The dipole moment μ_z of carbonyl fluoride from energy bounds alone

Carbonyl fluoride, F₂CO, is planar (yz), with C–O in that order along the twofold axis z. It has C–F = 1.32 Å, C–O = 1.17 Å and ∠FCO = 126°. Ĥ is the Coulomb Hamiltonian of 10 electrons (22 more are frozen) in 9 orbitals: 1a₂² 8a₁² 4b₂² 2b₁² 5b₂² of Hartree–Fock (RHF) in cc-pVDZ, and the span of their 4 most occupied MP2 natural virtuals. Its rounded integrals define a finite-basis problem, not the continuum one. Energies are in mEh, with totals counted from E(RHF) = −311.633 Eh. The Fock levels are 1a₂ −718 (100% on F), 8a₁ −700 (55% on O), 4b₂ −695 (99% on F), 2b₁ −573 (65% on O), 5b₂ −553 (82% on O), 3b₁ 354 (59% on C), 6b₂ 804, 9a₁ 830 and 10a₁ 1076. Percentages are uncertified weights of orbitals on sets of like atoms and, below, of vectors in excitations i → a of the RHF determinant (only the largest are listed).

ψ is the lowest of 1374 ¹A₁ states (in C₂v), and A is the dipole moment μ_z, Σqz over all charges q, about the centre of nuclear charge (in D). Operators are projected on these states. Enclose ⟨A⟩ in ψ from the concavity of the lowest energy of Ĥ + λA, using a sharp floor under the second level and these trial states, found anew at each λ in fixed orbitals: configuration interaction truncated by excitation rank. Bounds are rounded outwards. Widths are taken from the printed bounds; other table entries, intermediate steps and diagnostics use unrounded values.

As exceptions, the worked example's bounds on ⟨A⟩, its δ, each λ* and ratios quoted in the text come from the printed numbers. The Ritz bound U is rounded up, and Temple's L down.

Shell by shell, RHF gives 9.748 (frozen electrons) + 2×2.955 (1a₂) − 2×2.704 (8a₁) + 2×2.792 (4b₂) − 2×3.787 (2b₁) − 2×4.655 (5b₂) ≈ −1.05. A's spectrum lies between A₋ = −32 and A₊ = 22. With ψ as a trial state, the lowest ¹A₁ level of Ĥ + λ(A + 1) obeys E₀(λ) ≤ E₀(0) + λ(⟨A⟩ + 1). So ⟨A⟩ is enclosed by a Ritz bound U ≥ E₀(0) and Temple's L = E − σ²/(β − E) ≤ E₀(±λ), where E and σ are a trial state's mean energy and spread. β is the second level (at λ = 0, 85% 2b₁ → 3b₁) rounded down, and is proved by an untimed Cholesky factorization after lifting the lowest state. λ is in mEh per D.

CISDT (277 functions) has U = −81.1. At λ = 50, L = −113.98 − 86.914²/(538 + 113.98) ≈ −125.6, so ⟨A⟩ ≥ −1 + (−125.6 + 81.1)/50 ≈ −1.9. At λ = −50, L = −116.06 − 94.144²/(477 + 116.06) ≈ −131.1, so ⟨A⟩ ≤ −1 + (−81.1 + 131.1)/50 ≈ 0.0.
λ | E | σ | β | L | ⟨A⟩
−200 | −636.0 | 126 | −209 | −673.5 | ≤ 2.0
−100 | −221.6 | 58.2 | 351 | −227.6 | ≤ 0.5
−50 | −116.1 | 94.1 | 477 | −131.1 | ≤ 0.0
−20 | −86.7 | 106 | 520 | −105.4 | ≤ 0.3
−10 | −82.6 | 107 | 529 | −101.4 | ≤ 1.1
0 | −81.2 | 107 | 535 | −99.7 | –
10 | −82.5 | 105 | 539 | −100.3 | ≥ −3.0
20 | −86.5 | 102 | 542 | −103.1 | ≥ −2.1
50 | −114.0 | 86.9 | 538 | −125.6 | ≥ −1.9
100 | −206.6 | 64.3 | 461 | −212.9 | ≥ −2.4
200 | −546.1 | 120 | −345 | −618.3 | ≥ −3.7

Summed over excited states, the uncertified curvature −E₀″(0) is χ = 2×1.89²/620 (85% 2b₁ → 3b₁) + 2×1.09²/1021 (39% 5b₂ → 6b₂) + 2×1.16²/1192 (39% 8a₁ → 9a₁) + 2×2.38²/1498 (72% 8a₁ → 10a₁) + … ≈ 0.0265. If the uncertainty δ = U − L(0) = 18.6 and χ stayed constant, ±λ would give a width of 2δ/λ + χλ, which is least, 2.0, at λ* = √(37.2/0.0265) ≈ 37. Of the actual 1.9, rounding aside, about 70% comes from curvature, 24% from the errors of L and the rest from the error of U. Upper bounds E cannot replace L: doing so at λ = ±0.2 would claim [−1.0015, −0.9960], and miss the true −0.9908.

For each trial space, trying round λ in a range set by λ*, the excitation gap and A's spread, and with the width in units of 0.0581, the distance from RHF's −1.0489 to the uncertified true −0.9908:
trial | dimension | ms each | δ | λ* | best λ tried | lower | upper | width
RHF | 1 | <0.1 | 380 | 170 | 100, −50 | −10 | 10 | 340
CISD | 67 | 1 | 22 | 41 | ±50 | −2.4 | 0.6 | 52
CISDT | 277 | 9 | 19 | 37 | ±50 | −1.9 | 0.0 | 33
CISDTQ | 720 | 57 | 0.39 | 5.4 | ±5 | −1.14 | −0.84 | 5.2
CISDTQ5 | 1119 | 190 | 0.20 | 3.9 | ±5 | −1.10 | −0.88 | 3.8
CISDTQ56 | 1328 | 330 | 0.0015 | 0.34 | ±0.5 | −1.001 | −0.981 | 0.34

From CISDT to CISDTQ56, δ shrinks 13000-fold and the width 95-fold. The RHF value, −1.0489, is first excluded by CISDTQ56, and that proves that correlation in this space raises ⟨A⟩ by 0.047 to 0.068 D. ⟨A⟩ is negative, as CISDTQ is the first to prove. Of the uncertified shift, 0.0581, changes of occupation (chiefly 8a₁ −0.011, 2b₁ −0.035, 5b₂ −0.020, 3b₁ +0.038 and 6b₂ +0.020) supply 0.0451. The other 0.0130 is off-diagonal, A_pq times the density matrix, with its largest terms from 5b₂–6b₂ (2×1.65×0.0148 ≈ 0.049), 8a₁–10a₁ (2×1.06×(−0.0126) ≈ −0.027) and 9a₁–10a₁ (2×3.28×(−0.00174) ≈ −0.011).

Varying C–F, with new orbitals but λ kept near its best value above, CISDTQ56 gives:
C–F | RHF value | β − U | δ | λ | lower | upper
1.10 Å | −2.749 | 701 | 0.0013 | ±0.5 | −2.660 | −2.643
1.32 Å | −1.049 | 619 | 0.0015 | ±0.5 | −1.001 | −0.981
1.50 Å | 0.037 | 576 | 0.00059 | ±0.2 | 0.089 | 0.103
1.80 Å | 1.176 | 253 | 0.0050 | ±0.5 | 1.267 | 1.303
2.10 Å | 1.624 | 129 | 0.022 | ±2 | 1.403 | 1.465

So ⟨A⟩ rises at each step from 1.10 Å to 2.10 Å, and it has opposite signs at 1.32 Å and 1.50 Å.